Order of two Bloch levels at X in a face-centred cubic lattice with space group Fm3̄m

A particle in the infinite continuum has H = −∇² + V, with

V = 4 C₁ − 0.8 C₂
C₁ = cos x cos y cos z
C₂ = cos 4x + cos 4y + cos 4z

Lengths are in units of a/2π and energies of (2πħ/a)²/2m, for a cube of side a. Reciprocal vectors G = (h, j, l) have integer entries that are all even or all odd, and |G|² = h² + j² + l².

At Bloch vector k = (1, 0, 0), sector A is even under (x, y, z) → (−x, y, z), (x, −y, z) and (x, −z, −y). Sector B is even under (x, −y, z) and (x, −z, −y), and odd under (−x, y, z). Bound their lowest levels, E_A and E_B, and Δ = E_B − E_A.

Bounds are rounded outwards (lower ones down, upper ones up), and each term in a sum's upper bound is rounded up. Percentages, and bounds on Δ for this V, come from the printed numbers.

Term by term, V ≥ v = −(4×1 + 0.8×3) = −6.4.

Sector A has symmetrized waves of kinetic energy 1, 2, 5, …, of which six are needed.

function | kinetic energy t | mean square
f₁ = cos x | 1 | 1/2
f₂ = cos y cos z | 2 | 1/4
f₃ = cos 2x cos y cos z | 6 | 1/8
f₄ = cos 3x | 9 | 1/2
f₅ = cos x cos 4y + cos x cos 4z | 17 | 1/2
f₆ = cos 5x | 25 | 1/2

C₁f₁ = (1/2) f₂ + (1/2) f₃
C₂f₁ = (1/2) f₄ + f₅ + (1/2) f₆
Vf₁ = 2 f₂ + 2 f₃ − 0.4 f₄ − 0.8 f₅ − 0.4 f₆

So f₁ has energy θ = 1, and squared couplings (after normalization) w₂ = 2²/2 = 2, w₃ = 2²/4 = 1, w₄ = 0.4² = 0.16, w₅ = 0.8² = 0.64 and w₆ = 0.4² = 0.16. W = V − v is nonnegative with mean 6.4 in f₁, so Cauchy–Schwarz gives W ≥ |Wf₁⟩⟨Wf₁|/⟨f₁, Wf₁⟩ (Aronszajn). This rank-one term lifts the lowest level of −∇² + v from −5.4 to at least E, for any E between that and the next level, −4.4, at which Σ w/(t + v − E) ≤ 6.4²/(E + 5.4) − 6.4. At E = −4.46 the left side is 2/0.06 + 1/4.06 + 0.16/7.06 + 0.64/15.06 + 0.16/23.06 ≤ 33.334 + 0.247 + 0.023 + 0.043 + 0.007 = 33.654 and the right is at least 37.174, so E_A ≥ −4.46. V averages 0 in f₂, so f₁ + u f₂ has energy (1 + 2 u + u²)/(1 + 0.5 u²), and u = −1 gives E_A ≤ 0.00.

Sector B starts at t = 1, 5, 6, …, of which five are needed.

function | t | mean square
g₁ = sin x | 1 | 1/2
g₂ = sin 2x cos y cos z | 6 | 1/8
g₃ = sin 3x | 9 | 1/2
g₄ = sin x cos 4y + sin x cos 4z | 17 | 1/2
g₅ = sin 5x | 25 | 1/2

C₁g₁ = (1/2) g₂
C₂g₁ = −(1/2) g₃ + g₄ + (1/2) g₅
Vg₁ = 2 g₂ + 0.4 g₃ − 0.8 g₄ − 0.4 g₅

Here θ = 1, and w₂ = 2²/4 = 1, w₃ = 0.4² = 0.16, w₄ = 0.8² = 0.64 and w₅ = 0.4² = 0.16. Now W has mean 6.4, and E = −1.41 lies between −5.4 and −1.4. The sum is 1/1.01 + 0.16/4.01 + 0.64/12.01 + 0.16/20.01 ≤ 0.991 + 0.040 + 0.054 + 0.008 = 1.093, against 6.4²/3.99 − 6.4 ≥ 3.865, so E_B ≥ −1.41. V averages 0.4 in g₂, so g₁ + u g₂ has energy (1 + u + 1.6 u²)/(1 + 0.25 u²), and u = −0.36 gives E_B ≤ 0.83.

So far −1.41 ≤ Δ ≤ 5.29, which leaves the order open. Now let P project on a sector's n functions of least kinetic energy, listed above or not. Ritz's upper bound ignores the rest. Schur's lower bound keeps the couplings to them, but lowers V to −6.4 among them. Aronszajn's lowers W = V + 6.4 ≥ 0 to WP(PWP)⁻¹PW, and also bounds the second level, which Temple's inequality needs.

sector | n | Ritz (upper) | Schur | Aronszajn | Temple | (upper − best lower)/splitting | time
A | 1 | 1.00 | −4.77 | −4.46 | no bound | 448% | 5 ms
A | 3 | −0.15 | −1.42 | −1.19 | −3.60 | 85% | 5 ms
A | 7 | −0.400 | −0.489 | −0.484 | −0.792 | 6.9% | 5 ms
A | 17 | −0.4556 | −0.4654 | −0.4651 | −0.5323 | 0.78% | 5 ms
A | 38 | −0.463291 | −0.463331 | −0.463330 | −0.463993 | 0.0032% | 9 ms
A | 85 | −0.46332654 | −0.46332659 | −0.46332659 | −0.46332801 | 4.1×10⁻⁶% | 20 ms
B | 1 | 1.00 | −1.41 | −1.41 | no bound | 198% | 4 ms
B | 3 | 0.82 | 0.70 | 0.70 | 0.25 | 9.9% | 5 ms
B | 7 | 0.802 | 0.727 | 0.728 | 0.549 | 6.1% | 8 ms
B | 17 | 0.7557 | 0.7544 | 0.7544 | 0.7460 | 0.11% | 10 ms
B | 39 | 0.7546824 | 0.7546742 | 0.7546742 | 0.7545377 | 0.00067% | 12 ms

Hence 1.21800074 ≤ Δ ≤ 1.21800899, and A is lower. Among all the levels at this k (uncertified), E_A is band 1 and E_B is band 2.

First-order perturbation theory gives Δ = 0, missing the splitting. Second order gives 1 − 2/1 − 1/5 − 0.16/8 − 0.64/16 − 0.16/24 ≈ −1.267 for A, which is provably too low, by about 66% of |Δ|. For B it gives 1 − 1/5 − 0.16/8 − 0.64/16 − 0.16/24 ≈ 0.733, which is provably too low, by about 1.8% of |Δ|.

By Hellmann–Feynman, ⟨C⟩ is a level's slope in that term's amplitude. Every term has mean 0 in f₁ and g₁. The means in the converged states are uncertified, and the last column is proved.

term | mean in state A | in state B | Δ without the term
C₁ | −0.53 | −0.10 | [−0.000001, 0.000001]
C₂ | 0.26 | 0.13 | [1.11, 1.12]